The 5pπ level of OLi¹⁰⁺ at R = 5 bohr

An electron in ℝ³ has H = −½Δ − 8/r_A − 3/r_B in atomic units, with A and B fixed 5 apart. In ξ = (r_A+r_B)/5 and η = (r_B−r_A)/5, 5pπ has axial angular momentum m = 1, 3 nodes in ξ and no node in η. We enclose the 5pπ eigenvalue E.

Bounds are rounded outwards (lower ones down, upper ones up). Gaps and percentages come from the printed numbers, unless stated otherwise.

At R = 0 the level is the 5p state of charge 11, at −121/50. At large R, 5pπ becomes A's n = 5 parabolic state with n₁ = 3, n₂ = 0, at −32/25.

With E = −(2/25)p², 2r_Ar_B(H−E) splits into
X = −∂(ξ²−1)∂ + 1/(ξ²−1) + p²(ξ²−1) − 55ξ on ξ > 1 and Y = −∂(1−η²)∂ + 1/(1−η²) + p²(1−η²) − 25η on |η| < 1.
Let α be X's fourth eigenvalue, and β Y's lowest. Both grow with p, and they cancel at the p of 5pπ. So any p and λ with α ≥ λ ≥ −β prove E ≥ −(2/25)p², and the reverse inequalities prove the reverse.

For a lower bound take p = 4.6 and λ = 4, and put ν = 55/2p = 275/46 and x = 9.2(ξ−1). Expand in Laguerre functions, f = √x e^(−x/2) Σ cₖLₖ⁽¹⁾(x), whose squared norms go as the binomials C(k+1,1). X is the diagonal 18.4(k+1) − ν(ν−1) − 55, plus D†D with D = x d/dx + x/2 − 229/46, minus 4.6/(x+18.4). D†D is a sum of squares that link neighbouring k. The last term is −1/4 plus more squares, since f²x/(x+18.4) is the minimum of (f−d)² + xd²/18.4 over a second series d with coefficients dₖ. Dropping the squares that reach k ≥ 5 can only lower X − 4. It leaves a diagonal tail ≥ 21.3 and this form, exact in the proof and rounded here:
−70.61c₀² − 104.4c₁² − 101.4c₂² − 61.65c₃² + 14.94c₄² + (4.478c₀ + 2c₁)² + 2(3.478c₁ + 3c₂)² + 3(2.478c₂ + 4c₃)² + 4(1.478c₃ + 5c₄)² + 0.25(c₀ − d₀)² + 0.5(c₁ − d₁)² + 0.75(c₂ − d₂)² + (c₃ − d₃)² + 1.25(c₄ − d₄)² + 0.02717(d₀ − d₁)² + 0.08152(d₁ − d₂)² + 0.1630(d₂ − d₃)² + 0.2717(d₃ − d₄)².
Gaussian elimination, here and below on the exact form, gives the pivots 0.277 (d₀), −50.5 (c₀), 0.606 (d₁), −74.6 (c₁), 0.984 (d₂), −59.0 (c₂), 1.41 (d₃), 10.3 (c₃), 1.47 (d₄), 30.8 (c₄). Each negative one counts an eigenvalue under λ, and with 3 negative pivots, α ≥ 4.

On series Σ (2l+1)uₗPₗ⁽¹⁾(η) of associated Legendre functions, Y + 4 has the form Σ C(l+1,2)[(2l+1)(l²+l−21)uₗ² + 25(l+2)(uₗ−uₗ₊₁)² + 21.16(l+2)(l+3)(uₗ−uₗ₊₂)²/(2l+3)]. Dropping the squares that reach l ≥ 7 leaves a tail ≥ 35 and this symmetric 6×6 band matrix:
l | diagonal | to l+1 | to l+2 | pivot
1 | 68.78 | −75 | −50.78 | 68.8
2 | 331.4 | −300 | −181.4 | 250
3 | 1146 | −750 | −423.2 | 603
4 | 3149 | −1500 | −807.9 | 1330
5 | 6033 | −2625 | – | 2071
6 | 9166 | – | – | 1078
With no negative pivot, β ≥ −4 and E ≥ −(2/25)(4.6)² ≥ −1.693.

For an upper bound keep every square, but set the coefficients with k ≥ 5 or l ≥ 7 to zero, which can only raise α and β. At p = 4.55, λ = 3.3 and ν = 550/91, X − 3.3 gives
−70.84c₀² − 105.3c₁² − 103.3c₂² − 64.94c₃² + 9.823c₄² + (4.544c₀ + 2c₁)² + 2(3.544c₁ + 3c₂)² + 3(2.544c₂ + 4c₃)² + 4(1.544c₃ + 5c₄)² + 5(0.5440c₄)² + 0.25(c₀ − d₀)² + 0.5(c₁ − d₁)² + 0.75(c₂ − d₂)² + (c₃ − d₃)² + 1.25(c₄ − d₄)² + 0.02747(d₀ − d₁)² + 0.08242(d₁ − d₂)² + 0.1648(d₂ − d₃)² + 0.2747(d₃ − d₄)² + 0.4121d₄²,
with pivots 0.277 (d₀), −50.2 (c₀), 0.607 (d₁), −74.4 (c₁), 0.986 (d₂), −59.7 (c₂), 1.41 (d₃), 8.41 (c₃), 1.88 (d₄), −0.981 (c₄), so α < 3.3. Y + 3.3 gives Σ C(l+1,2)[(2l+1)(l²+l−21.7)uₗ² + 25(l+2)(uₗ−uₗ₊₁)² + 20.7025(l+2)(l+3)(uₗ−uₗ₊₂)²/(2l+3)], which is about −4.3 at (u₁, u₂, u₃, u₄, u₅, u₆) = (38, 25, 13, 6, 2, 1). So β < −3.3 and E < −1.656.

Keeping N Laguerre and L Legendre terms, and tuning p, gives these bounds on E. The spreads are the distances between the two bounds on α, and on β, at the true p.
N | L | α spread | β spread | lower | upper | gap/(−E) | time
0 | 0 | – | – | −2.83 | none | – | 6 ms
5 | 2 | 0.02 | 27 | −2.19 | −1.43 | 46% | 7 ms
5 | 4 | 0.02 | 8 | −1.87 | −1.62 | 15% | 7 ms
5 | 6 | 0.02 | 0.6 | −1.676 | −1.658 | 1.1% | 9 ms
5 | 8 | 0.02 | 0.01 | −1.66124 | −1.66042 | 0.049% | 8 ms
6 | 10 | 5×10⁻⁵ | 7×10⁻⁵ | −1.6607667 | −1.6607636 | 0.00019% | 10 ms
8 | 12 | 2×10⁻⁸ | 2×10⁻⁷ | −1.6607643905 | −1.6607643848 | 3.4×10⁻⁷% | 10 ms
The first row, with no squares, solves 16p + 27.5/p − 756.25/p² = 78.25. With long cuts but one whole group of squares omitted, the bound is −2.06 without D†D (24% too low), −1.91 without p²(1−η²) (15% too low), −1.82 without 25(1−η) (9.6% too low) and −1.6624 without the differences of the dₖ (0.098% too low).

Uncertified, the eigenfunctions of X and Y for 5pπ have ⟨ξ⟩ = 1.819, ⟨ξ²⟩ = 3.799, ⟨η⟩ = 0.809 and ⟨η²⟩ = 0.672. So ⟨1/r_A⟩ = (2/5)(1.819 + 0.809)/(3.799 − 0.672) = 0.336, ⟨1/r_B⟩ = (2/5)(1.819 − 0.809)/(3.799 − 0.672) = 0.129. Their unrounded values give ⟨−½Δ⟩ = 1.42 and, by the virial theorem, dE/dR = 0.049.

Changing the number of η nodes from 0, cuts that reach a gap of 0.01% before rounding give:
level | ξ, η nodes | p | N | L | E
5pπ | 3, 0 | 4.6 | 6 | 9 | [−1.6608, −1.6607]
6dπ | 3, 1 | 4.0 | 6 | 10 | [−1.2762, −1.2761]
7fπ | 3, 2 | 3.6 | 7 | 10 | [−1.0607, −1.0606]
8gπ | 3, 3 | 3.4 | 7 | 10 | [−0.93183, −0.93176]
9hπ | 3, 4 | 3.2 | 8 | 11 | [−0.80628, −0.80626]